5-state Potts model on the kagome lattice, with J₁, J₂, J₃ and J₃′

The infinite kagome lattice consists of the integer points (x, y) with x and y not both even, with metric R² = x² + xy + y². Each site has one of 5 colours s, and H = Σ J δ(sᵢ, sⱼ), counting each pair once, with couplings labelled by symmetry class.

class | R² | example | pairs per site
1 | 1 | (1,0) to (0,1) | 2
2 | 3 | (−1,0) to (0,1) | 2
3 | 4 | (0,1) to (2,1), a site at its midpoint | 2
3′ | 4 | (−1,0) to (1,0), no site at its midpoint | 1

Bound the ground-state energy per site, E₀, for (J₁, J₂, J₃, J₃′) = (−6, 3, 1, −1), (12, 5, −1, 4), (6, 5, 3, 1), (4, 1, 1, −1), (8, 4, 1, 1) and (5, 1, 3, −3).

With spatial averages P = ⟨δ(sᵢ, sⱼ)⟩, the energy per site is E = 2J₁P₁ + 2J₂P₂ + 2J₃P₃ + J₃′P₃′. An inequality that holds in every state of a small cluster can be averaged over all the cluster's symmetry images. That makes it a linear constraint on these moments in any configuration, periodic or not. Below, a, b, c, … are the values on a cluster's sites, in order, and brackets give the classes of their pairs. Each step adds a constraint that the last optimum violates, and minimizes E again. The steps were picked from a wider search, with the final certificate known.

For (−6, 3, 1, −1), E = −12P₁ + 6P₂ + 2P₃ − P₃′. Term by term, E ≥ −13 at the moments (P₁, P₂, P₃, P₃′) = (1, 0, 0, 1).
On the triangle a (1,0), b (−1,1), c (0,1) [ac, bc in class 1; ab in 2], weights 1, 1, −1 give ⟨Σ N²⟩ = 3 − 4P₁ + 2P₂ ≥ 1, or L₁ = 1 − 2P₁ + P₂ ≥ 0. Here N is the total weight of the sites of one colour, and 5 integers with a given sum have the least Σ N² when as equal as possible. It was −1 at the last optimum; now linear programming gives E ≥ −7 at (1, 1, 0, 1).
On the straight row a (0,1), b (1,1), c (2,1) [ab, bc in 1; ac in 3], weights 1, −1, 1 give ⟨Σ N²⟩ = 3 − 4P₁ + 2P₃ ≥ 1, or L₂ = 1 − 2P₁ + P₃ ≥ 0. It was −1, but (1/2, 0, 0, 1) still reaches −7.
On (−1,0), (1,0), (0,1) [bc in 1; ac in 2; ab in 3′], weights 1, −1, 1 give ⟨Σ N²⟩ = 3 − 2P₁ + 2P₂ − 2P₃′ ≥ 1, or L₃ = 1 − P₁ + P₂ − P₃′ ≥ 0. It was −1/2; now E ≥ −13/2 at (1/2, 0, 0, 1/2).
On a (1,−1), b (−1,0), c (1,0), d (0,1) [ac, cd in 1; ab, ad, bd in 2; bc in 3′], weights 1, 1, −1, 1 give ⟨Σ N²⟩ = 4 − 4P₁ + 6P₂ − 2P₃′ ≥ 1+1, or L₄ = 1 − 2P₁ + 3P₂ − P₃′ ≥ 0. It was −1/2; now E ≥ −6 at (2/3, 1/3, 1/3, 2/3).
The certificate is E + 6 = 3L₁ + 2L₂ + L₄, in which no term is negative. From above, a search of periodic cells suggests colour 1 at (1,0), (0,1), (1,1); colour 2 at (3,0), (2,1), (3,1); otherwise colour 3, with periods (2,2), (−2,4) (9-site √3×√3 cell). Per cell 9 of 18, 0 of 18, 0 of 18 and 0 of 9 pairs are alike, and the moments are (1/2, 0, 0, 0), so E₀ = −6.
Relative to the ordering energy (a uniformly random configuration’s energy minus this one’s), −1 + 6 = 5, the gap went 140%, 20%, 20%, 10%, 0, and dropping one constraint reopens it to 40% (L₁), 20% (L₂) or 10% (L₄). The simpler choice of colour 1 everywhere has moments (1, 1, 1, 1), so the certificate's nonzero term is L₄ = 1, and it lies 1 above the lower bound.

For (12, 5, −1, 4), E = 24P₁ + 10P₂ − 2P₃ + 4P₃′. With L₁ to L₄, E ≥ −2 at (0, 0, 1, 0).
On (1,0), (3,0), (1,2) [ac, bc in 3; ab in 3′], weights 1, 1, −1 give ⟨Σ N²⟩ = 3 − 4P₃ + 2P₃′ ≥ 1, or L₅ = 1 − 2P₃ + P₃′ ≥ 0. It was −1; now E ≥ −1 at (0, 0, 1/2, 0).
On the regular hexagon a (0,−1), b (1,−1), c (−1,0), d (1,0), e (−1,1), f (0,1) [ab, ac, bd, ce, df, ef in 1; ad, ae, bc, bf, cf, de in 2; af, be, cd in 3′], unit weights give ⟨Σ N²⟩ = 6 + 12P₁ + 12P₂ + 6P₃′ ≥ 4+1+1+1+1, or L₆ = −1 + 6P₁ + 6P₂ + 3P₃′ ≥ 0. It was −1; now E ≥ 0 at (0, 0, 2/3, 1/3).
The certificate is E = L₅ + L₆ + 18P₁ + 4P₂. Take colour 1 at (0,1); colour 2 at (1,3); colour 3 at (1,1); colour 4 at (0,3); otherwise colour 5, with periods (2,0), (−2,4) (6-site cell). Per cell 0 of 12, 0 of 12, 8 of 12 and 2 of 6 pairs are alike, which matches the optimum, so E₀ = 0.
Relative to the ordering energy, 36/5, the gap went 28%, 14%, 0, and dropping one constraint reopens it to 9.3% (L₅) or 14% (L₆). For general couplings the multipliers are −J₃ on L₅, (J₃ + J₃′)/3 on L₆, 2J₁ − 2J₃ − 2J₃′ on P₁ and 2J₂ − 2J₃ − 2J₃′ on P₂. Varying J₃′ alone, the proof holds for 1 ≤ J₃′ ≤ 6. Below 1 the structure is beaten by colour 1 at (1,1); colour 2 at (0,1); otherwise colour 3, with periods (2,0), (0,2) (3-site cell), with moments (0, 0, 1, 1).

For (6, 5, 3, 1), E = 12P₁ + 10P₂ + 6P₃ + P₃′. With L₁ to L₆, E ≥ 1/3 at (0, 0, 0, 1/3).
On a (1,−1), b (1,0), c (3,0), d (0,1) [ab, bd in 1; ad in 2; bc in 3′; ac, cd in a further class 4, with R² = 7], weights 1, 1, −1, 1 give ⟨Σ N²⟩ = 4 + 4P₁ + 2P₂ − 2P₃′ − 4P₄ ≥ 1+1, or 1 + 2P₁ + P₂ − P₃′ − 2P₄ ≥ 0. On a (2,−1), b (1,0), c (3,0), d (0,1), e (1,1), f (2,1), g (1,2) [ab, bd, be, cf, de, ef, eg, fg in 1; ac, ae, bf, ce, dg in 2; ad, bg, cg, df in 3; af, bc in 3′; ag, cd in 4], unit weights give ⟨Σ N²⟩ = 7 + 16P₁ + 10P₂ + 8P₃ + 4P₃′ + 4P₄ ≥ 4+4+1+1+1, or −2 + 8P₁ + 5P₂ + 4P₃ + 2P₃′ + 2P₄ ≥ 0. Adding these two cancels P₄ and leaves L₇ = −1 + 10P₁ + 6P₂ + 4P₃ + P₃′ ≥ 0. It was −2/3; now E ≥ 1 at (0, 0, 0, 1).
On a (1,−1), b (1,0), c (3,0), d (0,1) [ab, bd in 1; ad in 2; bc in 3′; ac, cd in 4], weights 1, 1, −1, 1 give ⟨Σ N²⟩ = 4 + 4P₁ + 2P₂ − 2P₃′ − 4P₄ ≥ 1+1, or 1 + 2P₁ + P₂ − P₃′ − 2P₄ ≥ 0. On a (2,−1), b (1,0), c (−1,1), d (0,1), e (1,1), f (1,2) [ab, bd, be, cd, de, ef in 1; ae, bc, df in 2; ad, bf, ce in 3; ac, af, cf in 4], unit weights give ⟨Σ N²⟩ = 6 + 12P₁ + 6P₂ + 6P₃ + 6P₄ ≥ 4+1+1+1+1, or −1 + 6P₁ + 3P₂ + 3P₃ + 3P₄ ≥ 0. Adding these two with weights 3 and 2 cancels P₄ and leaves L₈ = 1 + 18P₁ + 9P₂ + 6P₃ − 3P₃′ ≥ 0. It was −2; now E ≥ 13/12 at (1/24, 0, 0, 7/12).
The certificate is E − 13/12 = (9/8)L₇ + (1/24)L₈ + (23/8)P₂ + (5/4)P₃. Take colour 1 at (0,1), (3,1), (−1,4), (1,4), (3,4); colour 2 at (4,−1), (1,0), (4,1), (1,3), (4,3); colour 3 at (−1,−1), (2,−1), (−1,2), (1,2), (3,2); colour 4 at (0,−1), (3,−1), (−1,0), (1,1), (−1,3), (2,3); otherwise colour 5, with periods (6,0), (0,6) (27-site 3×3 cell). Per cell 2 of 54, 0 of 54, 2 of 54 and 15 of 27 pairs are alike, and the moments are (1/27, 0, 1/27, 5/9), so 13/12 ≤ E₀ ≤ 11/9. The gap, (9/8)·(2/27) + (1/24)·(2/9) + (5/4)·(1/27) = 5/36, comes from L₇ = 2/27, L₈ = 2/9 and P₃ = 1/27. The search did not close it.
Relative to the ordering energy, 29/5 − 11/9 = 206/45, the gap went 19%, 4.9%, 3.0%, and dropping one constraint widens it to 19% (L₇) or 4.9% (L₈). The simpler choice of colour 1 at (3,−1), (0,1), (4,1), (1,3); colour 2 at (2,−1), (−1,0), (1,0), (3,1), (−1,3); colour 3 at (1,1), (1,2), (3,2), (0,5), (0,7); colour 4 at (0,−1), (2,1), (5,1), (−1,2), (5,2); otherwise colour 5, with periods (6,−4), (2,4) (24-site cell) has moments (1/12, 0, 0, 1/3), so the certificate's nonzero terms are L₇ = 1/6 and L₈ = 3/2, and it lies (9/8)·(1/6) + (1/24)·(3/2) = 1/4 above the lower bound.

For (4, 1, 1, −1), E = 8P₁ + 2P₂ + 2P₃ − P₃′. With L₁ to L₈, E ≥ −5/9 at (0, 2/9, 0, 1).
On a (1,−1), b (1,0), c (3,0), d (0,1), e (1,1) [ab, bd, be, de in 1; ad, ce in 2; ae in 3; bc in 3′; ac, cd in 4], weights 1, 1, −1, 1, 1 give ⟨Σ N²⟩ = 5 + 8P₁ + 2P₃ − 2P₃′ − 4P₄ ≥ 1+1+1, or 1 + 4P₁ + P₃ − P₃′ − 2P₄ ≥ 0. On a (2,−1), b (1,0), c (−1,1), d (0,1), e (1,1), f (1,2) [ab, bd, be, cd, de, ef in 1; ae, bc, df in 2; ad, bf, ce in 3; ac, af, cf in 4], unit weights give ⟨Σ N²⟩ = 6 + 12P₁ + 6P₂ + 6P₃ + 6P₄ ≥ 4+1+1+1+1, or −1 + 6P₁ + 3P₂ + 3P₃ + 3P₄ ≥ 0. Adding these two with weights 3 and 2 cancels P₄ and leaves L₉ = 1 + 24P₁ + 6P₂ + 9P₃ − 3P₃′ ≥ 0. It was −2/3; now E ≥ −7/15 at (0, 2/15, 2/15, 1).
On a (2,−1), b (1,0), c (−1,1), d (0,1), e (1,1), f (1,2) [ab, bd, be, cd, de, ef in 1; ae, bc, df in 2; ad, bf, ce in 3; ac, af, cf in 4], unit weights give ⟨Σ N²⟩ = 6 + 12P₁ + 6P₂ + 6P₃ + 6P₄ ≥ 4+1+1+1+1, or −1 + 6P₁ + 3P₂ + 3P₃ + 3P₄ ≥ 0. On a (0,−1), b (2,−1), c (−1,0), d (1,0), e (0,1), f (1,1) [ac, bd, de, df, ef in 1; ad, bf, ce in 2; ab, be in 3; ae, cd in 3′; af, bc, cf in 4], weights −1, 1, −1, 1, 1, 1 give ⟨Σ N²⟩ = 6 + 10P₁ − 2P₂ − 4P₃′ − 6P₄ ≥ 1+1, or 2 + 5P₁ − P₂ − 2P₃′ − 3P₄ ≥ 0. Adding these two cancels P₄ and leaves L₁₀ = 1 + 11P₁ + 2P₂ + 3P₃ − 2P₃′ ≥ 0. It was −1/3; now E ≥ −2/5 at (0, 1/15, 1/15, 2/3).
The certificate is E + 2/5 = (2/15)L₈ + (1/15)L₉ + (1/5)L₁₀ + (9/5)P₁. Take colour 1 at (0,1), (0,3); colour 2 at (1,1), (3,3); colour 3 at (2,1), (2,3); colour 4 at (3,1), (1,3); otherwise colour 5, with periods (4,0), (0,4) (12-site 2×2 cell). Per cell 0 of 24, 0 of 24, 8 of 24 and 12 of 12 pairs are alike, and the moments are (0, 0, 1/3, 1), so −2/5 ≤ E₀ ≤ −1/3. The gap, (1/15)·1 = 1/15, comes from L₉ = 1. The search did not close it.
Relative to the ordering energy, 11/5 + 1/3 = 38/15, the gap went 8.8%, 5.3%, 2.6%, and dropping one constraint widens it to 4.4% (L₈), 3.3% (L₉) or 5.3% (L₁₀). The simpler choice of colour 1 at (1,1); colour 2 at (0,1); otherwise colour 3, with periods (2,0), (0,2) (3-site cell) has moments (0, 0, 1, 1), so the certificate's nonzero terms are L₈ = 4, L₉ = 7 and L₁₀ = 2, and it lies (2/15)·4 + (1/15)·7 + (1/5)·2 = 7/5 above the lower bound.

For (8, 4, 1, 1), E = 16P₁ + 8P₂ + 2P₃ + P₃′. With L₁ to L₁₀, E ≥ 2/3 at (0, 0, 1/6, 1/3).
The certificate is E − 2/3 = (1/6)L₆ + (1/2)L₇ + 10P₁ + 4P₂. Take colour 1 at (3,−1), (0,1), (4,1), (1,3); colour 2 at (1,0), (3,2), (0,3), (0,5), (0,7); colour 3 at (1,−1), (3,0), (−1,1), (5,1), (1,2); colour 4 at (0,−1), (2,−1), (5,0), (2,1), (−1,2); otherwise colour 5, with periods (6,−4), (2,4) (24-site cell). Per cell 0 of 48, 0 of 48, 8 of 48 and 8 of 24 pairs are alike, which matches the optimum, so E₀ = 2/3.
Relative to the ordering energy, 27/5 − 2/3 = 71/15, dropping one constraint reopens the gap to 3.5% (L₆) or 7.0% (L₇). As P₃′ = 1/3 + (1/3)L₆ − 2P₁ − 2P₂, any configuration within ε of E₀ has 1/3 − (1/2)ε ≤ P₃′ ≤ 1/3 + 2ε.

For (5, 1, 3, −3), E = 10P₁ + 2P₂ + 6P₃ − 3P₃′. With L₁ to L₁₀, E ≥ −27/13 at (1/13, 1/13, 0, 1).
On a (0,−1), b (−1,0), c (1,0), d (0,1), e (1,1) [ab, cd, ce, de in 1; ac, bd in 2; ad, bc in 3′; ae, be in 4], weights −1, −1, 1, 1, 1 give ⟨Σ N²⟩ = 5 + 8P₁ − 4P₂ − 4P₃′ − 4P₄ ≥ 1, or 1 + 2P₁ − P₂ − P₃′ − P₄ ≥ 0. On a (2,−1), b (1,0), c (−1,1), d (0,1), e (1,1), f (1,2) [ab, bd, be, cd, de, ef in 1; ae, bc, df in 2; ad, bf, ce in 3; ac, af, cf in 4], unit weights give ⟨Σ N²⟩ = 6 + 12P₁ + 6P₂ + 6P₃ + 6P₄ ≥ 4+1+1+1+1, or −1 + 6P₁ + 3P₂ + 3P₃ + 3P₄ ≥ 0. Adding these two with weights 3 and 1 cancels P₄ and leaves L₁₁ = 2 + 12P₁ + 3P₃ − 3P₃′ ≥ 0. It was −1/13; now E ≥ −104/51 at (4/51, 1/17, 0, 50/51).
On a (2,−1), b (1,0), c (−1,1), d (0,1), e (1,1), f (1,2) [ab, bd, be, cd, de, ef in 1; ae, bc, df in 2; ad, bf, ce in 3; ac, af, cf in 4], unit weights give ⟨Σ N²⟩ = 6 + 12P₁ + 6P₂ + 6P₃ + 6P₄ ≥ 4+1+1+1+1, or −1 + 6P₁ + 3P₂ + 3P₃ + 3P₄ ≥ 0. On a (1,0), b (3,0), c (0,1), d (1,1), e (3,1), f (0,3) [ac, ad, be, cd in 1; bd, df in 2; de in 3; ab, cf in 3′; ae, af, bc, ef in 4; bf, ce in a further class 5, with R² = 9], weights −1, 1, −1, 1, 1, 1 give ⟨Σ N²⟩ = 6 + 4P₂ + 2P₃ − 4P₃′ − 4P₄ ≥ 1+1, or 2 + 2P₂ + P₃ − 2P₃′ − 2P₄ ≥ 0. Adding these two with weights 2 and 3 cancels P₄ and leaves L₁₂ = 4 + 12P₁ + 12P₂ + 9P₃ − 6P₃′ ≥ 0. It was −4/17; now E ≥ −2 at (1/15, 1/15, 0, 14/15).
The certificate is E + 2 = (2/3)L₁₁ + (1/6)L₁₂ + (5/2)P₃. Take colour 1 at (1,0), (3,0); colour 2 at (0,1), (0,3); colour 3 at (1,1), (3,3); colour 4 at (1,2), (3,2); otherwise colour 5, with periods (4,0), (0,4) (12-site 2×2 cell). Per cell 2 of 24, 2 of 24, 0 of 24 and 12 of 12 pairs are alike, and the moments are (1/12, 1/12, 0, 1), so E₀ = −2.
Relative to the ordering energy, 3 + 2 = 5, the gap went 1.5%, 0.78%, 0, and dropping one constraint reopens it to 1.5% (L₁₁) or 0.78% (L₁₂). The simpler choice of colour 1 where x − y ≡ 0 mod 3; colour 2 for 1; otherwise colour 3 (9-site √3×√3 cell) has moments (0, 1, 0, 0), so the certificate's nonzero terms are L₁₁ = 2 and L₁₂ = 16, and it lies (2/3)·2 + (1/6)·16 = 4 above the lower bound.

The searches whose results were kept took 0.8 s.